Building the Kantorovich potential of seven electrons on 13 sites of a simple cubic lattice

A finite lattice model has seven electrons, at most one per site. The sites are A (1,1,0), B (2,1,0), C (3,1,0), D (1,2,0), E (2,0,1), F (0,1,1), G (1,1,1), H (2,1,1), J (3,1,1), K (1,2,1), L (0,0,2), M (2,0,2), P (0,1,2). The Coulomb pair energy 60/r is rounded to w = 60, 42, 35, 30, 27, 24, 21, 20, 19, 18, 17, 16 at squared distances r² = 1, 2, 3, 4, 5, 6, 8, 9, 10, 11, 13, 14. The mean occupations are ρ = A 0.5, B 0.4, C 0.4, D 0.4, E 0.5, F 0.7, G 0.6, H 0.4, J 0.4, K 0.4, L 0.9, M 0.5, P 0.9. A plan is a mixture of configurations (lists of occupied sites) with these means, and V is the least mean repulsion of any plan. No quantum state with these occupations has less.

The pair energies are
   B  C  D  E  F  G  H  J  K  L  M  P
A 60 30 60 35 42 60 42 27 42 24 24 27
B    60 42 42 27 42 60 42 35 20 27 21
C       27 35 19 27 42 60 24 16 24 17
D          24 35 42 35 24 60 20 20 24
E             27 42 60 42 27 27 60 24
F                60 30 20 42 42 24 60
G                   60 30 60 35 35 42
H                      60 42 24 42 27
J                         27 18 35 19
K                            24 24 35
L                               30 60
M                                  27

Given any potential u on the sites, call a configuration's repulsion minus its sum of u its net energy. If c is the lowest of the 1716 net energies, averaging gives V ≥ c + Σ u_i ρ_i. Start from the Hartree potential Σ_{j≠i} w_ij ρ_j, rounded: u = A 245, B 241, C 189, D 217, E 230, F 244, G 284, H 271, J 203, K 240, L 194, M 200, P 217. The lowest is ACFHKLM, with c = 653 − 245 − 189 − 244 − 271 − 240 − 194 − 200 = −930, so V ≥ −930 + 1593 = 663.

If every lowest configuration has at most k electrons in a set S, but ρ(S) > k, raising u on S by δ gains δ(ρ(S) − k), until a fuller configuration ties. Each step scans many sets for an S with a large gain. It lists the configurations that are lowest, then one that ties with them soonest and its present net energy.
1. S = AGLP has ρ = 2.9 but gets 2 from ACFHKLM. ACHKLMP has 3 there, at 647 − 245 − 189 − 271 − 240 − 194 − 200 − 217 = −909, so δ = 21. Now u = (266, 241, 189, 217, 230, 244, 305, 271, 203, 240, 215, 200, 238), c = −972, V ≥ 681.9.
2. S = BFP has ρ = 2 but gets 1 from ACFHKLM, ACHKLMP. BDEGJLP has 2 there, at 682 − 241 − 217 − 230 − 305 − 203 − 215 − 238 = −967, so δ = 5. Now u = (266, 246, 189, 217, 230, 249, 305, 271, 203, 240, 215, 200, 243), c = −977, V ≥ 686.9.
3. S = EFLMP has ρ = 3.5 but gets 3 from ACFHKLM, ACHKLMP, BDEGJLP. ACFHLMP has 4 there, at 673 − 266 − 189 − 249 − 271 − 215 − 200 − 243 = −960, so δ = 17. Now u = (266, 246, 189, 217, 247, 266, 305, 271, 203, 240, 232, 217, 260), c = −1028, V ≥ 695.4.
4. S = FG has ρ = 1.3 but gets at most 1 from ACFHKLM, ACFHLMP, ACHKLMP, BDEGJLP. BEFGJLP has 2 there, at 742 − 246 − 247 − 266 − 305 − 203 − 232 − 260 = −1017, so δ = 11. Now u = (266, 246, 189, 217, 247, 277, 316, 271, 203, 240, 232, 217, 260), c = −1039, V ≥ 698.7.
5. S = KP has ρ = 1.3 but gets 1 from ACFHKLM, ACFHLMP, BDEGJLP, BEFGJLP. ACEGKLP has 2 there, at 713 − 266 − 189 − 247 − 316 − 240 − 232 − 260 = −1037, so δ = 2. Now u = (266, 246, 189, 217, 247, 277, 316, 271, 203, 242, 232, 217, 262), c = −1041, V ≥ 699.3.
6. S = DFKLP has ρ = 3.3 but gets 3 from ACEGKLP, ACFHKLM, ACFHLMP, AEGJKLP, BDEGJLP, BEFGJLP. BDEFGLP has 4 there, at 758 − 246 − 217 − 247 − 277 − 316 − 232 − 262 = −1039, so δ = 2. Now u = (266, 246, 189, 219, 247, 279, 316, 271, 203, 244, 234, 217, 264), c = −1047, V ≥ 699.9.
7. S = BHKP has ρ = 2.1 but gets 2 from ACEGKLP, ACFHKLM, ACFHLMP, AEGJKLP, BDEFGLP, BDEGJLP, BEFGJLP. ACFHKMP has 3 there, at 686 − 266 − 189 − 279 − 271 − 244 − 217 − 264 = −1044, so δ = 3. Now u = (266, 249, 189, 219, 247, 279, 316, 274, 203, 247, 234, 217, 267), c = −1053, V ≥ 700.2.
8. S = CDFGHJKLP has ρ = 5.1 but gets 5 from ACEGKLP, ACFHKLM, ACFHKMP, ACFHLMP, AEGJKLP, BDEFGLP, BDEGJLP, BEFGJLP. DEFGJLP has 6 there, at 717 − 219 − 247 − 279 − 316 − 203 − 234 − 267 = −1048, so δ = 5. Now u = (266, 249, 194, 224, 247, 284, 321, 279, 208, 252, 239, 217, 272), c = −1078, V ≥ 700.7.
9. S = BKLMP has ρ = 3.1 but gets at most 3 from ACEGKLP, ACFHKLM, ACFHKMP, ACFHLMP, AEGJKLP, BDEFGLP, BDEGJLP, BEFGJLP, DEFGJLP. AFHKLMP has 4 there, at 734 − 266 − 284 − 279 − 252 − 239 − 217 − 272 = −1075, so δ = 3. Now u = (266, 252, 194, 224, 247, 284, 321, 279, 208, 255, 242, 220, 275), c = −1087, V ≥ 701.
10. S = CDFGHJKLP has ρ = 5.1 but gets 5 from ACEGKLP, ACFHKLM, ACFHKMP, ACFHLMP, AEGJKLP, AFHKLMP, BDEFGLP, BDEGJLP, BDGJLMP, BEFGJLP. ACFHKLP has 6 there, at 711 − 266 − 194 − 284 − 279 − 255 − 242 − 275 = −1084, so δ = 3. Now u = (266, 252, 197, 227, 247, 287, 324, 282, 211, 258, 245, 220, 278), c = −1102, V ≥ 701.3.

The lowest configurations can now be mixed into ρ, and such a plan attains the bound:
probability | configuration | repulsion | sum of u
0.1 | ACEGKLP | 713 | 1815
0.1 | ACFHKLM | 653 | 1755
0.1 | ACFHKMP | 686 | 1788
0.1 | ACFHLMP | 673 | 1775
0.1 | AFHKLMP | 734 | 1836
0.1 | BDEFGLP | 758 | 1860
0.1 | BDEGJLP | 682 | 1784
0.1 | BDGJLMP | 655 | 1757
0.1 | BEFGJLP | 742 | 1844
0.1 | DEFGJLP | 717 | 1819
Hence V = 0.1·713 + 0.1·653 + 0.1·686 + 0.1·673 + 0.1·734 + 0.1·758 + 0.1·682 + 0.1·655 + 0.1·742 + 0.1·717 = 701.3, which is 94.77 below the mean field, Σ_{i<j} w_ij ρ_i ρ_j = 796.07. Relative to that 94.77, the gap was 40% initially, 15% after step 2, 2.1% after step 5, 0.63% after step 8 and 0.32% after step 9.